Is there a gap in a qutrit chain with the move 01 ↔ 02 ↔ 10?

Each site of an infinite chain has the states |0⟩, |1⟩, |2⟩, and H = Σhᵢ, where hᵢ acts on 2 consecutive sites as P₁, the projector on
P₁: 2|01⟩ − |02⟩ − |10⟩
Bound Δ, the infimum of the positive spectrum over all finite defects and domain walls between zero-energy states.

All bounds are rounded outwards (lower ones down, upper ones up). The percentage width comes from the printed bounds, as does the percentage after “at least”, which is rounded down.

The moves conserve the count N(1) + N(2). Up to period 3, the repeating patterns on which no term acts are 0, 1, 2, 12, 112 and 122.

Upper bounds. H maps a finite defect in such patterns only to other shapes and positions of it, and any positive level among these is at least Δ (z is the Bloch phase per step, tried at ±1). A search of hundreds of defects for low levels gave these examples:
- …000 1 000… and …000 2 000… form a closed class, which travels in steps of 1. On it 6H = [[5−2z−2z⁻¹,−2+z⁻¹], [−2+z,1]]. At z = 1 there is 1 zero mode, and the next level is 1/3.
- …111 0 111… reaches more than 1000 shapes. Keeping 3, 10, 40, 200, 1000 of them, always adding the narrowest neighbour (widths up to 3, 5, 7, 9, 11), and minimizing ⟨H²⟩/⟨H⟩, which ignores zero modes, gives Δ ≤ 0.284, 0.272, 0.266, 0.2627, 0.2609, the last at z = 1.

On 3 sites, h₁+h₂ splits the strings on which it acts into connected classes:
001 002 010 020 100: [[4,−2,−2,0,0], [−2,1,1,0,0], [−2,1,5,−2,−2], [0,0,−2,1,1], [0,0,−2,1,1]]/6, eigenvalues 0 (×3), 2/3, 4/3
011 012 021 022 101 102 110: [[4,0,−2,0,−2,0,0], [0,4,0,−2,0,−2,0], [−2,0,1,0,1,0,0], [0,−2,0,1,0,1,0], [−2,0,1,0,5,−2,−2], [0,−2,0,1,−2,2,1], [0,0,0,0,−2,1,1]]/6, characteristic polynomial x⁴(x − 1)(36x² − 72x + 31), eigenvalues 0 (×4), (6 − √5)/6, 1, (6 + √5)/6
201 202 210: [[4,−2,−2], [−2,1,1], [−2,1,1]]/6, eigenvalues 0 (×2), 1

A short certificate, checked exactly, is M = {h₁,h₂} + 0.4h₁ + 0.35h₂ ≥ 0, with h² = h. The anticommutators have total weight 1 at distance 1, as in H², and farther terms commute and have products ≥ 0. So the translates of M add up to at most H² − 0.25H, and Δ ≥ 0.25.

Lower bounds. Let εₘ be the least nonzero level of m consecutive terms with open ends. Terms more than 1 apart commute, so their products are ≥ 0, and ‖h‖ ≤ 1. Squaring the block and adding its translates, as Knabe did, then gives Δ ≥ (mεₘ − 1)/(m − 1). More flexibly, a semidefinite program makes Σᵢⱼhᵢhⱼ/(m − |i − j|) − γΣhᵢ/m + Y⊗1 − 1⊗Y ≥ 0 on the block, where Y acts on the excited states of m − 1 terms, within each class of strings that they connect. Over all translates Y cancels and only distant products are missing, so H² ≥ γH and Δ ≥ γ.
m | largest matrix | εₘ ≥ | in the class of | Knabe | unknowns in Y | γ | seconds
2 | 7 | 0.6273 | 011 | 0.2546 | 1 | 0.2546 | 0.01
3 | 17 | 0.4729 | 0111 | 0.209 | 10 | 0.2546 | 0.04
4 | 49 | 0.3969 | 01111 | 0.195 | 90 | 0.2546 | 0.09
5 | 129 | 0.3545 | 011111 | 0.193 | 837 | 0.2546 | 0.6
6 | 351 | 0.3284 | 0111111 | 0.194 | – | not run | 0.3

What mattered at m = 5. Each version of that inequality is limited by a worst block state (uncertified), whose products at distance 0, 1, … add up to about the best γ, in units of its energy. With Y = 0 it has 8, 25, 34, 25, 8% of its energy on successive terms, whereas Y forces equal shares.
version | products by distance | γ
Y = 0 | 1.000, −0.807, ≈0, ≈0, ≈0 | 0.193
no products beyond distance 1 | 1.000, −0.745 | 0.2546
full | 1.000, −0.745, ≈0, ≈0, ≈0 | 0.2546

So 0.2546 ≤ Δ ≤ 0.2609, a width of 2.4% of the upper bound. The level ε₆ exceeds Δ by at least 25%.